Torsional levels of oxazole-5-carbaldehyde

Let φ be the O–C–C–O dihedral angle of oxazole-5-carbaldehyde (SMILES O=Cc1cnco1). In cm⁻¹, on 2π-periodic functions,

H = −(d/dφ)F(d/dφ) + V, F = 2.07 + 0.1 cos 2φ,
V = 1615 + 102 cos φ − 1646 cos 2φ − 84 cos 3φ + 49 cos 4φ.

V was fitted to MP2/def2-TZVP energies along a relaxed scan (rms error 4 cm⁻¹), and F to the inverse reduced moment of inertia; the rounded numbers define H. Let E₀ < E₁ < … be the levels whose states are even in φ. Bound the ground level E₀ and the spacings above it, and find what they prove about the shape of oxazole-5-carbaldehyde. All claims are about this model, not about experiment.

Bounds, including derived ones, the tabulated min U and any figure marked "at least", are rounded outwards (lower ones down, upper ones up). Percentages come from the printed numbers.

Between 0° and 180°, V peaks at 87° (3318.5). The well at 0° has V = 36.000 and V″ = 6454.00, so its harmonic quantum is √(2·2.17000·6454.00) = 167.363 and its harmonic ground level 119.682. The well at 180° has V = 0.000 and V″ = 5146.00, so its harmonic quantum is √(2·2.17000·5146.00) = 149.444 and its harmonic ground level 74.722.

For any S(φ), Barta's inequality with exp S gives E₀ ≥ min U, where U = V − (FS′)′ − FS′². A cosine series S makes U a polynomial in cos φ, whose minimum is checked by Sturm's theorem.

S = −8 cos φ gives U ≈ 1550.4 + 85.8 cos φ − 1583.0 cos 2φ − 85.2 cos 3φ + 50.6 cos 4φ, with the minima 18.6 at 0° and 17.4 at 180°.

S = −8.4 cos φ + 6.4 cos 2φ gives a U with the minima 73.32 at 0° and 73.24 at 173°.

S = −22.00714 cos φ + 6.49407 cos 2φ + 1.52358 cos 3φ gives a U with the minima 74.36855 at 0°, 74.36865 at 168° and 74.36850 at 180°.

cosines in S | best min U found | distance to the upper bound 74.378239, relative to the zero-point energy 74.4 | time
1 | 17.3 | 77% | 60 ms
2 | 73.2 | 1.6% | 90 ms
3 | 74.3685 | 0.013% | 200 ms
4 | 74.37810 | 0.00019% | 300 ms

Excited levels need another argument. Keep cos mφ for m ≤ M. Within the omitted waves H ≥ 1.97m², and only the first 4 of them couple back, so a finite matrix bounds every level from below. That floor passes E₁ only from m ≈ √(119.1/1.97) = 7.8. The upper ends are Ritz values, and the results after this table use M = 36. Rows that would repeat the one above are left out.

M | E₀ | E₁ | time
6 | [−333, 130] | [−299, 197] | 6 ms
12 | [−101, 77] | [−47, 123] | 10 ms
18 | [74.322, 74.390] | [118.89, 119.14] | 20 ms
24 | [74.378226, 74.378245] | [119.09763, 119.09779] | 20 ms
30 | [74.378238, 74.378239] | [119.097727, 119.097728] | 30 ms

In this table Barta's bound with 4 cosines is passed at M = 24. The lowest harmonic level, 74.722, is too high by at least 0.34.

With E₁ in [119.097727, 119.097728], the spacing E₁ − E₀ is 44.719 to 44.720. The same truncation works in the other sector, where the bounds are subtracted before rounding. Among sin mφ, the lowest level is 148.44 to 148.45 above E₀. E₀ is about 3244.1 below the lowest peak, at 87°.

Which levels belong to the well at 0°? A Ritz vector's residual, over the certified distance to the neighbouring levels, bounds the error in any probability (Davis–Kahan), here by 2×10⁻⁶. The weights from 0° to 87°, with its symmetric images, are:

level | energy | weight
E₀ | [74.378238, 74.378239] | ≤ 0.001
E₁ | [119.097727, 119.097728] | ≥ 0.999

So E₁ is the first of these levels to lie mostly in that range, and it is below the well's rim, 3318.5. That conformer of oxazole-5-carbaldehyde is 44.719 to 44.720 cm⁻¹ above the ground level. Against the well at 180°, the minima alone would say 36.00, and the harmonic levels 44.96.

Gaps and ratios use the printed bounds unless stated. Intermediate decimals and uncertified values are each rounded from full precision, but the harmonic levels and the differences between wells use the printed ones.